Moment hierarchy for the spin-1/2 XYZ model on the rhombus-decorated body-centred cubic lattice, η = 0.5, Δ = 0.4

Spins 1/2 with Pauli matrices X, Y, Z sit on the infinite body-centred cubic lattice with every bond replaced by two paths of two bonds. Its 3D cell has nine sites (A, B1 to B8), and B1(0,0,−1) is B1 shifted by (0,0,−1) cells. Each cell's 16 bonds are equivalent, with J = 1: A–B1, A–B1(0,0,−1), A–B2, A–B2(0,0,−1), A–B3, A–B3(1,0,0), A–B4, A–B4(−1,−1,−1), A–B5, A–B5(0,−1,0), A–B6, A–B6(0,−1,0), A–B7, A–B7(1,0,0), A–B8, A–B8(1,1,1).
H = Σ J (XᵢXⱼ + η YᵢYⱼ + Δ ZᵢZⱼ) counts each bond once, with η = 0.5 and Δ = 0.4. Bound the ground-state energy per site, e.

Bounds and proved ranges are rounded outwards (lower ends down, upper ends up). Gaps and percentages come from the printed numbers.

Let x be the mean of ⟨XX⟩ over the bonds, y that of ⟨YY⟩ over the bonds and z that of ⟨ZZ⟩ over the bonds. Then e = (16/9)x + (8/9)y + (32/45)z. Squares give a first bound. Products are symmetrized, so that anticommuting strings cancel, and a string outside H is bounded by ±1.
Call A site 0 and B1, B2, B3, B4, B5, B6, B7, B8, B1(0,0,−1), B2(0,0,−1), B3(1,0,0), B5(0,−1,0), B6(0,−1,0), B7(1,0,0), B4(−1,−1,−1), B8(1,1,1) sites 1 to 16, with T₁ = X₀X₁+X₀X₂+X₀X₃+X₀X₄+X₀X₅+X₀X₆+X₀X₇+X₀X₈+X₀X₉+X₀X₁₀+X₀X₁₁+X₀X₁₂+X₀X₁₃+X₀X₁₄+X₀X₁₅+X₀X₁₆, T₂ = Y₀Y₁+Y₀Y₂+Y₀Y₃+Y₀Y₄+Y₀Y₅+Y₀Y₆+Y₀Y₇+Y₀Y₈+Y₀Y₉+Y₀Y₁₀+Y₀Y₁₁+Y₀Y₁₂+Y₀Y₁₃+Y₀Y₁₄+Y₀Y₁₅+Y₀Y₁₆ and T₃ = Z₀Z₁+Z₀Z₂+Z₀Z₃+Z₀Z₄+Z₀Z₅+Z₀Z₆+Z₀Z₇+Z₀Z₈+Z₀Z₉+Z₀Z₁₀+Z₀Z₁₁+Z₀Z₁₂+Z₀Z₁₃+Z₀Z₁₄+Z₀Z₁₅+Z₀Z₁₆. For V = 19.7 + T₁ + 0.52 T₂ + 0.42 T₃,
  0 ≤ V² = 388.09 + 39.4 T₁ + 20.488 T₂ + 16.548 T₃ + T₁² + 1.04 T₁T₂ + 0.84 T₁T₃ + 0.2704 T₂² + 0.4368 T₂T₃ + 0.1764 T₃².
On average T₁ = 16x, T₂ = 16y, T₃ = 16z, T₁² ≤ 256, T₁T₂ = −16z, T₁T₃ = −16y, T₂² ≤ 256, T₂T₃ = −16x and T₃² ≤ 256, so 623.4112 x + 314.368 y + 248.128 z ≥ −758.4708.
Multiplying by 0.002828 gives e ≥ −2.14496 + R, with the remainder R = 0.01478 x − 0.00015 y + 0.00941 z (rounded away from zero). Since x ≥ −1, y ≤ 1 and z ≥ −1, R ≥ −0.02434. So e ≥ −2.1693.

Any state bounds e from above. These repeat a unit along the given cell vectors, perhaps with commuting or disjoint gates on top, so that interval arithmetic can evaluate them on the infinite lattice.
optimized unit | repeated by | e ≤
nine unentangled spins | (1,0,0) (0,1,0) (0,0,1) | −1.7777
nine spins with 16 commuting gates exp(−iθSᶻSᶻ), one a bond, in local axes | (1,0,0) (0,1,0) (0,0,1) | −1.8222
one 14-site and one 13-site cluster | (1,1,3) (1,0,0) (0,1,0) | −1.8020
one 14-site and one 13-site cluster joined by three 4-site gates | (1,1,3) (1,0,0) (0,1,0) | −1.8103

The matrix ⟨P†Q⟩ over any list of operators is positive semidefinite in every state. A ground state averaged over symmetries keeps its energy, so entries can be equated under translations and 96 point operations, and many vanish or coincide by spin symmetries and time reversal. Optimizing over the remaining entries, or moments, is a semidefinite program, whose dual certificate is verified in interval arithmetic. Lists are centred on A and B1, with 1 included, and reach is the sum of an operator's sites' distances from the centre, in bonds. For example, with A, B1, B2, B3 as sites 0 to 3, the matrix's real part includes
P \ Q | X₀ | X₁ | X₂ | iZ₀Y₂ | iZ₀Y₃
X₀ | 1 | x | x | y | y
X₁ | x | 1 | ⟨X₁X₂⟩ | 0 | 0
X₂ | x | ⟨X₁X₂⟩ | 1 | −z | 0
iZ₀Y₂ | y | 0 | −z | 1 | ⟨Y₂Y₃⟩
iZ₀Y₃ | y | 0 | 0 | ⟨Y₂Y₃⟩ | 1

rung | operators added (how many at each centre) | moments | e ≥ | relative gap to −1.8222 | uncertified x, y, z | seconds
1 | X, Y, Z to reach 1 (51+9); H's own bond strings to reach 1 (48+6) | 27 | −1.8371 | 0.82% | −0.95, −0.09, −0.09 | <0.1
2 | X, Y, Z to reach 3 (411+138); H's own bond strings to reach 3 (96+96) | 468 | −1.8371 | 0.82% | −0.95, −0.09, −0.09 | 0.6
3 | other Pauli strings on bonds to reach 3 (192+192) | 786 | −1.8285 | 0.35% | −0.96, −0.07, −0.07 | 2
4 | X, Y, Z to reach 4 (489+654); H's own bond strings to reach 5 (432+180); other Pauli strings on bonds to reach 5 (864+360) | 2430 | −1.8285 | 0.35% | −0.97, −0.07, −0.07 | 31

Starting from rung 3's −1.8285, each group of operators is either dropped or extended by one shell, and the extensions' gains were used to choose rung 4:
operators | e ≥ if dropped | next reach (how many) | moments | e ≥ if extended
X, Y, Z | −1.8371 | 4 (489+654) | 1002 | −1.8285
H's own bond strings | −1.8285 | 5 (432+180) | 1380 | −1.8285
other Pauli strings on bonds | −1.8371 | 5 (864+360) | 1620 | −1.8285

Rung 3 raises the −2.1693 worked out above to −1.8285, with a separate certificate that isn't printed. So −1.8285 ≤ e ≤ −1.8222, which is 0.0445 to 0.0508 below the unentangled state's −1.7777. Minimizing and maximizing a mean under rung 3 and e ≤ −1.8222 bounds it too.
symmetry-averaged mean | rung 4, uncertified | best trial state | proved range
x | −0.965 | −0.976 | −0.986 to −0.933
y | −0.071 | −0.055 | −0.106 to −0.043
z | −0.069 | −0.054 | −0.102 to −0.042
XX on A–A(1,0,0) (2 steps) | 0.934 | not run | 0.875 to 0.974
XX on A–B1(1,0,0) (3 steps) | −0.961 | not run | −0.985 to −0.918
XX on A–B1(−1,0,0) (3 steps) | −0.961 | not run | −0.985 to −0.919
XX on A–A(1,1,0) (4 steps) | 0.932 | not run | not run
XX on A–A(1,−1,0) (4 steps) | 0.932 | not run | not run

At other values of Δ, rung 3 and a state with commuting gates, its repeating unit and angles chosen afresh for each row, give these bounds, beside the rung's uncertified means:
Δ | e ≥ | e ≤ | relative gap | x | y | z | XX on A–A(1,0,0)
−0.2 | −1.7834 | −1.7827 | 0.039% | −1.00 | −0.02 | −0.02 | 0.99
0 | −1.7930 | −1.7916 | 0.078% | −0.99 | −0.04 | −0.03 | 0.98
0.2 | −1.8077 | −1.8049 | 0.16% | −0.98 | −0.05 | −0.05 | 0.96
0.6 | −1.8584 | −1.8438 | 0.79% | −0.93 | −0.10 | −0.10 | 0.88
0.8 | −1.9066 | −1.8699 | 2.0% | −0.84 | −0.16 | −0.19 | 0.75
1.2 | −2.2741 | −2.2361 | 1.7% | −0.18 | −0.14 | −0.86 | 0.08